Effective mass along ∇x from the ground state's density, in a hexagonal lattice with plane group p6

In the infinite continuum, H = −∇² + (∇²√ρ)/√ρ has ground state √ρ, where

ρ = 1 + 0.25 C₁ + 0.15 C₂ − 0.08 C₃
C₁ = cos(2x − y) + cos(x − 2y) + cos(x + y)
C₂ = cos(3x − y) + cos(2x − 3y) + cos(x + 2y)
C₃ = cos(3x − 2y) + cos(2x + y) + cos(x − 3y)

The coordinates are the phases of the reciprocal basis vectors, in which ∇² = ∂x² + ∂x∂y + ∂y². For small k along ∇x the lowest band is φ|k|². Bound φ = m/m*, which is also a mean-field condensate's superfluid fraction at this density.

Bounds are rounded outwards (lower ones down, upper ones up). Percentages come from the printed numbers.

For periodic u, the state √ρ exp(iκ(x + u)) has energy κ²J, where J = ⟨ρ|∇(x + u)|²⟩ is a mean over the cell. The best u is exact to order κ², so φ = min J. Subdividing the cell proves 0.36 ≤ ρ ≤ 1.97, so φ ≥ 0.36. By Cauchy–Schwarz, any conserved current also gives a lower bound. A uniform one gives φ ≥ 1/⟨1/ρ⟩ ≥ 0.85. At fixed x, ρ averages to 1, so no u(x) improves on φ ≤ 1.

Any u has a residual r = ∇·ρ∇(x + u), and correcting it would lower J by exactly ⟨r (−∇·ρ∇)⁻¹ r⟩. Replacing ρ there by its extremes puts the minimum between J − R/0.36 and J − R/1.97, where R = ⟨r (−∇²)⁻¹ r⟩. These 41 waves are needed, with −∇²f = tf:

wave | t | mean square
f₁ = sin(2x − y) | 3 | 1/2
f₂ = sin(x + y) | 3 | 1/2
f₃ = sin(3x − y) | 7 | 1/2
f₄ = sin(3x − 2y) | 7 | 1/2
f₅ = sin(2x + y) | 7 | 1/2
f₆ = sin(2x − 3y) | 7 | 1/2
f₇ = sin(x + 2y) | 7 | 1/2
f₈ = sin(x − 3y) | 7 | 1/2
f₉ = sin x | 1 | 1/2
f₁₀ = sin(x − y) | 1 | 1/2
f₁₁ = sin y | 1 | 1/2
f₁₂ = sin(x − 2y) | 3 | 1/2
f₁₃ = sin 2x | 4 | 1/2
f₁₄ = sin(2x − 2y) | 4 | 1/2
f₁₅ = sin 3x | 9 | 1/2
f₁₆ = sin(3x − 3y) | 9 | 1/2
f₁₇ = sin 3y | 9 | 1/2
f₁₈ = sin(4x − 2y) | 12 | 1/2
f₁₉ = sin(2x + 2y) | 12 | 1/2
f₂₀ = sin(2x − 4y) | 12 | 1/2
f₂₁ = sin(4x − y) | 13 | 1/2
f₂₂ = sin(4x − 3y) | 13 | 1/2
f₂₃ = sin(3x + y) | 13 | 1/2
f₂₄ = sin(3x − 4y) | 13 | 1/2
f₂₅ = sin(x − 4y) | 13 | 1/2
f₂₆ = sin 4x | 16 | 1/2
f₂₇ = sin(4x − 4y) | 16 | 1/2
f₂₈ = sin 4y | 16 | 1/2
f₂₉ = sin(5x − 2y) | 19 | 1/2
f₃₀ = sin(5x − 3y) | 19 | 1/2
f₃₁ = sin(3x + 2y) | 19 | 1/2
f₃₂ = sin(2x + 3y) | 19 | 1/2
f₃₃ = sin(5x − 4y) | 21 | 1/2
f₃₄ = sin(4x + y) | 21 | 1/2
f₃₅ = sin(x − 5y) | 21 | 1/2
f₃₆ = sin 5x | 25 | 1/2
f₃₇ = sin 5y | 25 | 1/2
f₃₈ = sin(6x − 3y) | 27 | 1/2
f₃₉ = sin(3x + 3y) | 27 | 1/2
f₄₀ = sin(6x − 2y) | 28 | 1/2
f₄₁ = sin(2x + 4y) | 28 | 1/2

∇x·∇C₁ = −1.5 f₁ − 1.5 f₂, ∇x·∇C₂ = −2.5 f₃ − 0.5 f₆ − 2 f₇ and ∇x·∇C₃ = −2 f₄ − 2.5 f₅ + 0.5 f₈. So u = 0 has r = −0.375 f₁ − 0.375 f₂ − 0.375 f₃ + 0.16 f₄ + 0.2 f₅ − 0.075 f₆ − 0.3 f₇ − 0.04 f₈ and R = 0.375²×(1/2)/3 + 0.375²×(1/2)/3 + 0.375²×(1/2)/7 + 0.16²×(1/2)/7 + 0.2²×(1/2)/7 + 0.075²×(1/2)/7 + 0.3²×(1/2)/7 + 0.04²×(1/2)/7 ≈ 0.06855, giving 0.809 ≤ φ ≤ 0.966, which gains nothing from below. Next vary u in f₁, f₂, f₃ and f₇.

−∇·(C₁∇f₁) = (3/4) f₂ + (3/4) f₁₂ + (9/4) f₁₅ + (9/4) f₁₆ + 3 f₁₈
−∇·(C₂∇f₁) = (3/4) f₈ + (3/4) f₉ + (9/4) f₂₃ + 3 f₂₇ + (15/4) f₂₉
−∇·(C₃∇f₁) = (3/4) f₇ + (3/4) f₁₀ + (9/4) f₂₄ + 3 f₂₆ + (15/4) f₃₀
−∇·(C₁∇f₂) = (3/4) f₁ − (3/4) f₁₂ + (9/4) f₁₅ + (9/4) f₁₇ + 3 f₁₉
−∇·(C₂∇f₂) = (3/4) f₄ + (3/4) f₁₁ − (9/4) f₂₅ + 3 f₂₆ + (15/4) f₃₂
−∇·(C₃∇f₂) = −(3/4) f₆ + (3/4) f₉ + (9/4) f₂₁ + 3 f₂₈ + (15/4) f₃₁
−∇·(C₁∇f₃) = (11/4) f₅ + (5/4) f₉ + 2 f₁₄ + (17/4) f₂₂ + 5 f₂₆ + (23/4) f₂₉
−∇·(C₂∇f₃) = (7/4) f₆ + (7/4) f₇ + (21/4) f₃₃ + (21/4) f₃₄ + 7 f₄₀
−∇·(C₃∇f₃) = (1/4) f₁₁ + (3/4) f₁₂ + 3 f₁₉ + 4 f₂₇ + (25/4) f₃₆ + (27/4) f₃₈
−∇·(C₁∇f₇) = −(11/4) f₈ + (5/4) f₁₁ + 2 f₁₃ + (17/4) f₂₃ + 5 f₂₈ + (23/4) f₃₂
−∇·(C₂∇f₇) = (7/4) f₃ − (7/4) f₆ + (21/4) f₃₄ − (21/4) f₃₅ + 7 f₄₁
−∇·(C₃∇f₇) = (3/4) f₁ − (1/4) f₁₀ − 3 f₂₀ + 4 f₂₆ + (25/4) f₃₇ + (27/4) f₃₉

With coefficients c₁, c₂, c₃ and c₇, J = 1 + 0.375 c₁ + 0.375 c₂ + 0.375 c₃ + 0.3 c₇ + 1.5 c₁² + 0.1875 c₁c₂ − 0.06 c₁c₇ + 1.5 c₂² + 3.5 c₃² + 0.2625 c₃c₇ + 3.5 c₇². Near its minimum, u = −0.12 f₁ − 0.12 f₂ − 0.05 f₃ − 0.04 f₇ has J ≈ 0.9397 and
r = 0.0051 f₁ + 0.0075 f₂ − 0.0145 f₃ + 0.1735 f₄ + 0.234375 f₅ − 0.065175 f₆ − 0.014075 f₇ − 0.054 f₈ + 0.021925 f₉ − 0.0064 f₁₀ + 0.025 f₁₁ − 0.003 f₁₂ + 0.02 f₁₃ + 0.025 f₁₄ + 0.135 f₁₅ + 0.0675 f₁₆ + 0.0675 f₁₇ + 0.09 f₁₈ + 0.078 f₁₉ + 0.0096 f₂₀ − 0.0216 f₂₁ + 0.053125 f₂₂ + 0.083 f₂₃ − 0.0216 f₂₄ − 0.0405 f₂₅ + 0.0749 f₂₆ + 0.038 f₂₇ + 0.0212 f₂₈ + 0.139375 f₂₉ − 0.036 f₃₀ − 0.036 f₃₁ + 0.125 f₃₂ + 0.039375 f₃₃ + 0.070875 f₃₄ − 0.0315 f₃₅ − 0.025 f₃₆ − 0.02 f₃₇ − 0.027 f₃₈ − 0.0216 f₃₉ + 0.0525 f₄₀ + 0.042 f₄₁.
Then R ≈ 0.01145 (its largest parts being 34% from f₅, 19% from f₄ and 8.8% from f₁₅), so 0.907 ≤ φ ≤ 0.934. The best u has the symmetry of ∇x·∇ρ, and all such waves up to a cutoff give:

symmetrized waves in u | J ≤ | φ ≥ | φ ≤ | width/(1 − φ) | time
15 with t ≤ 7 | 0.933 | 0.919 | 0.930 | 15% | 2 ms
36 with t ≤ 19 | 0.9282 | 0.9257 | 0.9278 | 2.9% | 2 ms
81 with t ≤ 43 | 0.92721 | 0.92697 | 0.92717 | 0.27% | 2 ms
180 with t ≤ 97 | 0.9271024 | 0.9270976 | 0.9271015 | 0.0053% | 3 ms
384 with t ≤ 211 | 0.92710016 | 0.92710012 | 0.92710015 | 4.1×10⁻⁵% | 9 ms

So 1.07863211 ≤ m*/m ≤ 1.07863216. Second order in ρ − 1 gives 1 − 0.06855, which is provably too high, by about 6.0% of 1 − φ.

Changing the modulation gives:

ρ | second order | certified φ
1 + 0.125 C₁ + 0.075 C₂ − 0.04 C₃ | 0.9829 | [0.9827, 0.9828]
1 − 0.125 C₁ − 0.075 C₂ + 0.04 C₃ | 0.9829 | [0.9822, 0.9823]
1 + 0.15 C₂ − 0.08 C₃ | 0.9783 | [0.9782, 0.9783]
1 + 0.25 C₁ − 0.08 C₃ | 0.9483 | [0.9481, 0.9482]
1 + 0.25 C₁ + 0.15 C₂ | 0.9363 | [0.9344, 0.9345]